The equation of state of the t–J–V model on the chain of edge-sharing hexagons

Spin-½ electrons move on an infinite one-dimensional lattice with sites A, B, C and D in each cell, and the operators c are projected so that no site is doubly occupied. Each cell's bonds, with the far end's cell offset in brackets, are of two types:
  α (legs): A–B, C–D, B–A(1), D–C(1), with t = 1, V = 1, J = 0.4
  β (rungs): A–C, with t = 0.5, V = 0.5, J = 0.1
Coordination numbers are 3 for A and C, and 2 for B and D.

  H = Σ_bonds [−t T_ij + V n_i n_j + J(S_i·S_j − (1/4) n_i n_j)],

with T_ij = Σ_σ (c†_iσ c_jσ + h.c.), n_i = n_i↑ + n_i↓ and S_i the spin at i. Let e(n) be the ground-state energy per site at n electrons per site. What do bounds on it prove about the chemical potential, the charge gap at n = 3/4 and phase separation?

Bounds are rounded outwards (lower ones down, upper ones up), the lines' intercepts down and trial values Φ up. Percentages come from the printed numbers.

Lower bounds come from Anderson's argument. In a symmetry-averaged state equivalent terms have equal means, so one cell of H − μ Σ n_i has the same mean as any cluster operator h with the same total coefficient for each type of term. That mean is at least the lowest level of h over all particle numbers. The equivalent sites are A ~ C and B ~ D. The coefficients are optimized on the sites A0 B0 A1 B1 C1, and then on A0 B0 C0 D0 A1 B1 C1 D1 A2 C2, there with T_ij and S_i·S_j allowed on further pairs, in 2 s a point. Sites are named by position, so B1 is site B of cell 1. Upper bounds are from matrix-product states of bond dimension up to 56. The gap between the two is given relative to the energy that the upper bound gains over uncorrelated sites, filled at random.

At n = 3/4, with sites numbered from 1 as listed, the coefficients on five sites, at μ = 2.97, round to
  h = −1.27 T_12 − 1.9 T_23 − 0.83 T_34 − 0.5 T_35 + 0.28 S_1·S_2 + 0.82 S_2·S_3 + 0.5 S_3·S_4 + 0.1 S_3·S_5 + 0.45 n_1 n_2 + 1.33 n_2 n_3 + 1.82 n_3 n_4 + 0.475 n_3 n_5 − 0.79 n_1 − 4.72 n_3 − 0.43 n_5 − 4.05 n_2 − 1.89 n_4.
With 0, 1, 2, … electrons the lowest levels are about 0.00, −6.54, −9.14, −9.352, −9.348, −8.61. The proved minimum gives e ≥ [−9.3516 + 2.97 × 3]/4 ≥ −0.111. A separate certificate, not shown, has less rounded coefficients, and its own minimum over all particle numbers gives −0.110.

The table's other lower bounds, including all those on 10 sites, come from separate certificates that are not shown. Unless stated otherwise, what follows uses the better lower bound in each row. Each certificate holds at every density, as a line of slope μ below e(n).
n | lower bound, 5 sites | lower bound, 10 sites | upper bound | uncorrelated sites | gap | the better bound's line
1/8 | −0.284 | −0.275 | −0.264 | 0.016 | 3.9% | −0.033 − 1.943n
1/4 | −0.522 | −0.483 | −0.455 | 0.064 | 5.4% | −0.182 − 1.206n
3/8 | −0.645 | −0.594 | −0.547 | 0.143 | 6.8% | −0.387 − 0.554n
1/2 | −0.627 | −0.572 | −0.521 | 0.255 | 6.6% | −0.982 + 0.819n
5/8 | −0.432 | −0.394 | −0.339 | 0.398 | 7.5% | −1.788 + 2.229n
3/4 | −0.110 | −0.070 | −0.029 | 0.573 | 6.8% | −2.308 + 2.983n
7/8 | 0.336 | 0.352 | 0.379 | 0.780 | 6.7% | −2.781 + 3.58n
Exactly, e(0) = 0.

Since e is convex, its slopes on either side of n lie between those of any chords to a lower and a higher density. The best chords give:
  n = 1/8: μ ≥ (−0.275 − 0)/0.125 ≥ −2.20 and μ ≤ (−0.455 + 0.275)/0.125 ≤ −1.44
  n = 1/4: μ ≥ (−0.483 + 0.264)/0.125 ≥ −1.76 and μ ≤ (−0.547 + 0.483)/0.125 ≤ −0.51
  n = 3/8: μ ≥ (−0.594 + 0.455)/0.125 ≥ −1.12 and μ ≤ (−0.521 + 0.594)/0.125 ≤ 0.59
  n = 1/2: μ ≥ (−0.572 + 0.547)/0.125 ≥ −0.20 and μ ≤ (−0.339 + 0.572)/0.125 ≤ 1.87
  n = 5/8: μ ≥ (−0.394 + 0.521)/0.125 ≥ 1.01 and μ ≤ (−0.029 + 0.394)/0.125 ≤ 2.92
  n = 3/4: μ ≥ (−0.070 + 0.339)/0.125 ≥ 2.15 and μ ≤ (0.379 + 0.070)/0.125 ≤ 3.60
  n = 7/8: μ ≥ (0.352 + 0.029)/0.125 ≥ 3.04
The charge gap at n = 3/4, the jump of the slope, is at most 3.60 − 2.15 = 1.45. Chords cannot show that it is positive.

If two densities coexist, e is linear between them. That rules out these pairs, and any that enclose them:
  0 and 1/4: mixed with weights 1/2 and 1/2, they have energy at least −0.242, but e(1/8) ≤ −0.264;
  1/8 and 3/8: mixed with weights 1/2 and 1/2, they have energy at least −0.435, but e(1/4) ≤ −0.455;
  1/4 and 1/2: mixed with weights 1/2 and 1/2, they have energy at least −0.528, but e(3/8) ≤ −0.547;
  3/8 and 5/8: mixed with weights 1/2 and 1/2, they have energy at least −0.494, but e(1/2) ≤ −0.521;
  1/2 and 3/4: mixed with weights 1/2 and 1/2, they have energy at least −0.321, but e(5/8) ≤ −0.339;
  5/8 and 7/8: mixed with weights 1/2 and 1/2, they have energy at least −0.021, but e(3/4) ≤ −0.029.

At a given μ the density minimizes e − μn. A line a + sn and a trial value Φ of e − μn then require a + (s − μ)n ≤ Φ.
  At μ = −1 the state with n = 1/4 reaches −0.205, so n ≥ (−0.205 + 0.033)/(−1.943 + 1) ≥ 0.18 and n ≤ (−0.205 + 0.387)/(−0.554 + 1) ≤ 0.41.
  At μ = 0.5 the state with n = 1/2 reaches −0.771, so n ≥ (−0.771 + 0.387)/(−0.554 − 0.5) ≥ 0.36 and n ≤ (−0.771 + 1.788)/(2.229 − 0.5) ≤ 0.59.
  At μ = 1.5 the state with n = 5/8 reaches −1.276, so n ≥ (−1.276 + 0.387)/(−0.554 − 1.5) ≥ 0.43 and n ≤ (−1.276 + 2.308)/(2.983 − 1.5) ≤ 0.70.
  At μ = 2.5 the state with n = 3/4 reaches −1.904, so n ≥ (−1.904 + 0.982)/(0.819 − 2.5) ≥ 0.54 and n ≤ (−1.904 + 2.781)/(3.58 − 2.5) ≤ 0.82.